Ground-state conditions on ⟨ZZ⟩ for the transverse-field Ising antiferromagnet on the anisotropic triangular lattice, J = (1, 0.6), h = 4

Spins 1/2 with Pauli matrices X, Y, Z sit on the infinite anisotropic triangular lattice. Its 2D cell has one site (A), and A(0,1) is A shifted by (0,1) cells. Each cell's three bonds form two symmetry classes:
class 1, J₁ = 1: A–A(0,1), A–A(1,−1) (making a connected net)
class 2, J₂ = 0.6: A–A(1,0) (making chains)
H = Σ J ZᵢZⱼ − h Σ Xᵢ counts each bond once, with h = 4. Bound z₂, the mean of ⟨ZZ⟩ over the class-2 bonds, from both sides, for every periodic state that has the least energy per site, e.

Bounds and ranges are rounded outwards (lower ends down, upper ends up). Widths and percentages come from the printed numbers.

Let z₁, z₂ be the means of ⟨ZZ⟩ over each class and x that of ⟨X⟩ over the sites. Then e = 2z₁ + 0.6 z₂ − 4x. A ground state is stationary, ⟨[H, O]⟩ = 0 for any local O. It is also stable, ⟨P†[H, P]⟩ ≥ 0, as no local operator P can lower its energy (Bratteli–Kishimoto–Robinson). Both conditions are linear in the state, so they survive averaging over symmetries.

Call A site 0 and its neighbours A(0,1), A(0,−1), A(1,−1), A(−1,1), A(1,0), A(−1,0) sites 1 to 6. Then
  [H, Z₀]/2i = 4Y₀
  [H, Y₀]/2i = −4Z₀ − X₀Z₁ − X₀Z₂ − X₀Z₃ − X₀Z₄ − 0.6 X₀Z₅ − 0.6 X₀Z₆
For P = aZ₀ + ibY₀, stability reads a²(4x) + 2ab(4) + b²(4x − 4z₁ − 1.2 z₂) ≥ 0 for all real a and b. So x > 0 and, since |⟨ZZ⟩| ≤ 1, the determinant gives 4x² + 5.2 x ≥ 4. That alone proves x ≥ 0.542.
Stationarity of Y₀Z₁, with equivalent strings merged, is
  −x + 4⟨Y₀Y₁⟩ − 4z₁ − ⟨X₀Z₁Z₂⟩ − ⟨X₀Z₁Z₃⟩ − ⟨X₀Z₁Z₄⟩ − 0.6 ⟨X₀Z₁Z₅⟩ − 0.6 ⟨X₀Z₁Z₆⟩ = 0.

Any state bounds e from above. These repeat a unit along the given cell vectors, perhaps with commuting or disjoint gates on top, so that interval arithmetic can evaluate them on the infinite lattice.
optimized unit | repeated by | e ≤
one unentangled spin | (1,0) (0,1) | −4 + 10⁻⁶
one spin with 3 commuting gates exp(−iθSᶻSᶻ), one a bond, in local axes | (1,0) (0,1) | −4.1218
one 16-site cluster | (4,−4) (1,3) | −4.0951
one 16-site cluster joined by three 4-site gates | (4,−4) (2,2) | −4.1255

The matrix ⟨P†Q⟩ over any list of operators is positive semidefinite in every state. A ground state averaged over symmetries keeps its energy, so entries can be equated under translations and 4 point operations, and many vanish or coincide by spin symmetries and time reversal. Optimizing over the remaining entries, or moments, is a semidefinite program, whose dual certificate is verified in interval arithmetic. The list is centred on A, with 1 included, and reach is the sum of an operator's sites' distances from the centre, in bonds. This positivity uses X, Y, Z to reach 2 (57); H's own bond strings to reach 3 (30); other Pauli strings on bonds to reach 2 (96); products of spins two steps apart to reach 2 (189). Stability uses X, Y, Z to reach 2 (57); bond strings to reach 1 (54). The equations come from those short products O of two listed operators whose commutator needs no new moment. Each row minimizes and maximizes z₂, and also e where no trial energy is assumed.
row | constraints | moments | equations | z₂ | width, of the possible 2 | e | seconds for z₂
1 | positivity, and e at most the unentangled state's | 1202 | 0 | −0.237 to 0.189 | 21% | ≥ −4.1296 | 6
2 | positivity, and e at most the best trial state's | 1202 | 0 | −0.072 to 0.000 | 3.6% | ≥ −4.1296 | 6
3 | positivity and stationarity, with no trial state | 1202 | 30 | −0.694 to 0.711 | 70% | −4.1296 to 4.2376 | 3
4 | row 3, and stability for P on one site | 1202 | 30 | −0.084 to 0.042 | 6.3% | −4.1296 to −4.0044 | 5
5 | row 3, and stability for sums of one-site operators | 1250 | 42 | −0.042 to −0.031 | 0.55% | −4.1287 to −4.1175 | 6
6 | row 5, with bond strings in those sums | 1478 | 102 | −0.039 to −0.034 | 0.25% | −4.1287 to −4.1272 | 12
7 | row 6 without stationarity | 1478 | 0 | −0.043 to −0.030 | 0.65% | −4.1292 to −4.1270 | 13
8 | row 6, and e at most the best trial state's | 1478 | 102 | −0.039 to −0.034 | 0.25% | ≥ −4.1287 | 12
9 | row 8 with longer lists | 2757 | 241 | −0.038 to −0.035 | 0.15% | ≥ −4.1284 | 97

Row 9 takes three-spin products to reach 2 (405) for positivity and X, Y, Z to reach 3 (111) for stability. The trial energy alone (row 2) leaves a window of 0.072, stability and stationarity alone (row 6) leave 0.005, and together (row 8) they leave 0.005. With no wavefunction at all, the conditions prove e ≤ −4.1272, which beats every trial state here.

The rows' certificates aren't printed. Row 9 gives the best lower bound on e, and row 6 the best upper one. So −4.1284 ≤ e ≤ −4.1272. Diagonalizing 16 sites with periods (4,−4) (2,2) gives an uncertified −4.1290, which the lower bound rules out for the infinite lattice.
The result is −0.038 ≤ z₂ ≤ −0.035, from row 9. The unentangled state has 0.000, which is ruled out, and the best trial state has −0.028, which is ruled out. Row 8 also bounds other symmetry-averaged means:
mean | proved range
z₁ | −0.113 to −0.109
x | 0.970 to 0.972
ZZ on A–A(1,1) (2 steps apart) | 0.012 to 0.020
ZZ on A–A(1,−2) (2 steps apart) | 0.032 to 0.044
ZZ on A–A(2,1) (3 steps apart) | −0.012 to 0.011
ZZ on A–A(1,2) (3 steps apart) | −0.017 to 0.007

At other fields, row 6 needs no trial state to give:
h | z₂ | e | width of e's range, relative to its lower end
1 | −0.412 to 0.850 | −1.5854 to −1.2851 | 19%
2 | −0.087 to 0.184 | −2.2523 to −2.2155 | 1.6%
3 | −0.042 to −0.022 | −3.1677 to −3.1625 | 0.16%
5 | −0.036 to −0.034 | −5.1050 to −5.1044 | 0.012%
6 | −0.033 to −0.032 | −6.0888 to −6.0885 | 0.0049%
8 | −0.028 to −0.027 | −8.0681 to −8.0679 | 0.0025%